Sums of squares for a spin-½ chain with XXZ, YYZ and Z terms

Each site n ∈ ℤ has a spin ½, with Pauli matrices Xₙ, Yₙ, Zₙ, and

H = Σₙ [−XₙXₙ₊₁Zₙ₊₂ − 0.5 (YₙYₙ₊₁Zₙ₊₂ + Zₙ)].

Bound the ground-state energy per site, e, by writing H as a constant plus squares.

Bounds are rounded outwards (lower ones down, upper ones up). Gaps come from the printed numbers.

Term by term, e ≥ −2. Anticommuting terms do better, with a term shared among its translates where that helps: (−0.5X₁X₂Z₃ − 0.5X₂X₃Z₄ − 0.5Z₂)² = 0.75 and (−(1/6)Y₁Y₂Z₃ − (1/6)Y₂Y₃Z₄ − (1/6)Y₃Y₄Z₅)² = 1/12, so e ≥ −√0.75 − √(1/12) ≥ −1.155.

A square A†A has a nonnegative mean, and a Pauli string's lies in [−1, 1]. Write ≃ for equality once summed over translates.
A = 3 − 3Z₁ − 3Z₂ + 3Z₁Z₂ − X₁X₂Z₃ has A†A = 37 − 36Z₁ − 36Z₂ + 36Z₁Z₂ − 6X₁X₂Z₃ + 6Y₁Y₂Z₃ ≃ 37 − 72Z₁ + 36Z₁Z₂ − 6X₁X₂Z₃ + 6Y₁Y₂Z₃.
B = 7 − 2Z₂Z₃ − 4X₁X₂Z₃ − 5X₂X₃Z₄ − 4X₃X₄Z₅ has B†B = 110 − 28Z₂Z₃ − 56X₁X₂Z₃ − 70X₂X₃Z₄ − 20Y₂Y₃Z₄ − 56X₃X₄Z₅ ≃ 110 − 28Z₁Z₂ − 182X₁X₂Z₃ − 20Y₁Y₂Z₃.
C = 7 + Z₂Z₃ − 4X₁X₂Z₃ − 3Y₁Y₂Z₃ − 4X₃X₄Z₅ − 3Y₃Y₄Z₅ has C†C = 100 − 24Z₁Z₂ + 14Z₂Z₃ − 24Z₃Z₄ − 56X₁X₂Z₃ − 42Y₁Y₂Z₃ − 56X₃X₄Z₅ − 42Y₃Y₄Z₅ ≃ 100 − 34Z₁Z₂ − 112X₁X₂Z₃ − 84Y₁Y₂Z₃.
The summand of H is then ≃ 0.0069 A†A + 0.0015 B†B + 0.0061 C†C − 1.0303 − 0.0032 Z₁ + 0.001 Z₁Z₂ − 0.0024 X₁X₂Z₃ + 0.001 Y₁Y₂Z₃, so e ≥ −1.0303 − 0.0032 − 0.001 − 0.0024 − 0.001 = −1.0379.

Matrix-product states of bond dimension χ give e ≤ −0.852 (χ = 2), −0.880 (χ = 4), −0.883 (χ = 8) and −0.884 (χ = 16 to 32). From its unrounded means, the best has ⟨A†A⟩ = 1.2, ⟨B†B⟩ = 21 and ⟨C†C⟩ = 17.76. With their weights these contribute 0.008 + 0.032 + 0.108 = 0.148 to its excess of about 0.154 over −1.0379, and the leftover strings the rest. The best product state found has −0.707, which puts the correlation energy at about 0.177. Gaps to −0.884 below are fractions of that.

A semidefinite program finds the best squares built from all strings, of limited length, in a window of sites, with leftover terms of H bounded by their size:

most factors | most sites spanned | window | strings | e ≥ | gap | time
1 | 1 | 4 | 13 | −2 | 631% | 0.01 s
1 | 1 | 12 | 37 | −2 | 631% | 0.01 s
2 | 2 | 4 | 40 | −1.090 | 116% | 0.02 s
2 | 2 | 10 | 112 | −1.018 | 76% | 0.08 s
2 | 3 | 6 | 100 | −0.988 | 59% | 0.06 s
3 | 3 | 4 | 112 | −1.061 | 100% | 0.05 s
3 | 3 | 6 | 208 | −0.919 | 20% | 0.5 s
2 | 3 | 10 | 184 | −0.971 | 49% | 0.3 s
3 | 3 | 8 | 304 | −0.911 | 15% | 3 s
3 | 4 | 6 | 397 | −0.916 | 18% | 3 s

So −0.911 ≤ e ≤ −0.884. The lower bound comes from the row (3, 3, 8), by a separate certificate that is not printed.

uncertified mean | best row's optimum | trial state
XₙXₙ₊₁Zₙ₊₂ | 0.473 | 0.453
YₙYₙ₊₁Zₙ₊₂ | 0.422 | 0.398
Zₙ | 0.454 | 0.464
ZₙZₙ₊₁ | −0.067 | −0.057